Symmetry sectors of the t–J model on a graph of five sites and five bonds

The bonds ⟨ij⟩ are 1–2, 2–3, 2–4, 2–5, 4–5. N electrons, at most one to a site, hop with amplitude −t and interact by Σ J(Sᵢ·Sⱼ − nᵢnⱼ/4). Enclose the lowest eigenvalue E₀, and find its symmetry, for
  (a) N = 2; t = 2; J = 1
  (b) N = 2; t = 1; J = 1
  (c) N = 2; t = 3; J = 1

Bounds are rounded outwards (lower ones down, upper ones up).

(a) Label an empty site 0, and order the creation operators by site, ↑ before ↓. A symmetry relabels them, and reordering gives a sign. Take Sᶻ = 0, which every multiplet has. Split the 20 states by their signs under the site swap (1 3)(4 5), the site swap (1 3) and ↑ ↔ ↓. In a sector, the amplitudes of a few configurations fix the rest, and each row below gives Hψ at one of them.

Sector (+ + +), on ↑↓000, ↑00↓0, 0↑0↓0: [[0, −4, 0], [−2, −2, −2], [0, −4, −2]]. Each diagonal entry, less the sizes of the rest of its row, gives the start of a Gershgorin disc: −4, −6, −6. So no level is below −6.

Sector (+ + −), on ↑↓000, ↑0↓00, ↑00↓0, 0↑0↓0, 000↑↓: [[−1, −2, −4, 0, 0], [−4, 0, 0, 0, 0], [−2, 0, −2, −2, 0], [0, 0, −4, −3, −2], [0, 0, 0, −4, −1]]. Its characteristic polynomial is x⁵ + 7x⁴ − 15x³ − 103x² + 62x + 144 = (x + 1)(x⁴ + 6x³ − 21x² − 82x + 144). At x = −6.88 − u, x⁴ + 6x³ − 21x² − 82x + 144 is u⁴ + 21.52u³ + 139.1664u² + 243.66…u + 0.718…, which has no zero for u ≥ 0, and at x = −6.87 it has the other sign, about −1.70. The factor x + 1 vanishes at −1. So the lowest root lies between −6.88 and −6.87.

Sector (+ − +), on ↑00↓0: one level, 2.

Sector (+ − −), on ↑00↓0: one level, 2.

Sector (− + +), on ↑00↓0, 0↑0↓0, 000↑↓: [[2, −2, 0], [−4, 2, 2], [0, 4, 0]]. Gershgorin's discs start at 0, −4, −4. So no level is below −4.

Sector (− + −), on ↑00↓0, 0↑0↓0: [[2, −2], [−4, 1]]. Gershgorin's discs start at 0, −3. So no level is below −3.

Sector (− − +), on ↑↓000, ↑0↓00, ↑00↓0: [[0, −2, −4], [−4, 0, 0], [−2, 0, −2]]. Gershgorin's discs start at −6, −4, −4. So no level is below −6.

Sector (− − −), on ↑↓000, ↑00↓0: [[−1, −4], [−2, −2]]. Gershgorin's discs start at −5, −4. So no level is below −5.

So −6.88 ≤ E₀ ≤ −6.87, in sector (+ + −). Every level of the other sectors is at least 0.87 higher. Under ↑ ↔ ↓, total spin S has the sign (−1)^(N/2 − S), and only S = 0 and 1 occur. The spin is 0.

(b) Split the 20 states by their signs under the site swap (1 3)(4 5), the site swap (1 3) and ↑ ↔ ↓.

Sector (+ + +), on ↑↓000, ↑00↓0, 0↑0↓0: [[0, −2, 0], [−1, −1, −1], [0, −2, −1]]. Gershgorin's discs start at −2, −3, −3. So no level is below −3.

Sector (+ + −), on ↑↓000, ↑0↓00, ↑00↓0, 0↑0↓0, 000↑↓: [[−1, −1, −2, 0, 0], [−2, 0, 0, 0, 0], [−1, 0, −1, −1, 0], [0, 0, −2, −2, −1], [0, 0, 0, −2, −1]]. Its polynomial is x⁵ + 5x⁴ + x³ − 15x² − 4x + 4 = (x² + 2x − 1)(x³ + 3x² − 4x − 4). At x = −3.78 − u, x³ + 3x² − 4x − 4 is −(u³ + 8.34u² + 16.1852u + 0.0249…), and at x = −3.77 it is about 0.14. The factor x² + 2x − 1 first vanishes at −1 − √2 ≈ −2.41. So the lowest root lies between −3.78 and −3.77.

Sector (+ − +), on ↑00↓0: one level, 1.

Sector (+ − −), on ↑00↓0: one level, 1.

Sector (− + +), on ↑00↓0, 0↑0↓0, 000↑↓: [[1, −1, 0], [−2, 1, 1], [0, 2, 0]]. Gershgorin's discs start at 0, −2, −2. So no level is below −2.

Sector (− + −), on ↑00↓0, 0↑0↓0: [[1, −1], [−2, 0]]. Gershgorin's discs start at 0, −2. So no level is below −2.

Sector (− − +), on ↑↓000, ↑0↓00, ↑00↓0: [[0, −1, −2], [−2, 0, 0], [−1, 0, −1]]. Gershgorin's discs start at −3, −2, −2. So no level is below −3.

Sector (− − −), on ↑↓000, ↑00↓0: [[−1, −2], [−1, −1]]. Gershgorin's discs start at −3, −2. So no level is below −3.

So −3.78 ≤ E₀ ≤ −3.77, in sector (+ + −). Every level of the other sectors is at least 0.77 higher. The spin is 0.

(c) Split the 20 states by their signs under the site swap (1 3)(4 5), the site swap (1 3) and ↑ ↔ ↓.

Sector (+ + +), on ↑↓000, ↑00↓0, 0↑0↓0: [[0, −6, 0], [−3, −3, −3], [0, −6, −3]]. Gershgorin's discs start at −6, −9, −9. So no level is below −9.

Sector (+ + −), on ↑↓000, ↑0↓00, ↑00↓0, 0↑0↓0, 000↑↓: [[−1, −3, −6, 0, 0], [−6, 0, 0, 0, 0], [−3, 0, −3, −3, 0], [0, 0, −6, −4, −3], [0, 0, 0, −6, −1]]. Its polynomial is x⁵ + 9x⁴ − 45x³ − 311x² + 498x + 1080 = (x + 10)(x⁴ − x³ − 35x² + 39x + 108). At x = −6 − u, x⁴ − x³ − 35x² + 39x + 108 is u⁴ + 25u³ + 199u² + 513u + 126. The lowest root is −10.

Sector (+ − +), on ↑00↓0: one level, 3.

Sector (+ − −), on ↑00↓0: one level, 3.

Sector (− + +), on ↑00↓0, 0↑0↓0, 000↑↓: [[3, −3, 0], [−6, 3, 3], [0, 6, 0]]. Gershgorin's discs start at 0, −6, −6. So no level is below −6.

Sector (− + −), on ↑00↓0, 0↑0↓0: [[3, −3], [−6, 2]]. Gershgorin's discs start at 0, −4. So no level is below −4.

Sector (− − +), on ↑↓000, ↑0↓00, ↑00↓0: [[0, −3, −6], [−6, 0, 0], [−3, 0, −3]]. Gershgorin's discs start at −9, −6, −6. So no level is below −9.

Sector (− − −), on ↑↓000, ↑00↓0: [[−1, −6], [−3, −3]]. Gershgorin's discs start at −7, −6. So no level is below −7.

So E₀ = −10, in sector (+ + −). Every level of the other sectors is at least 1.00 higher. The spin is 0.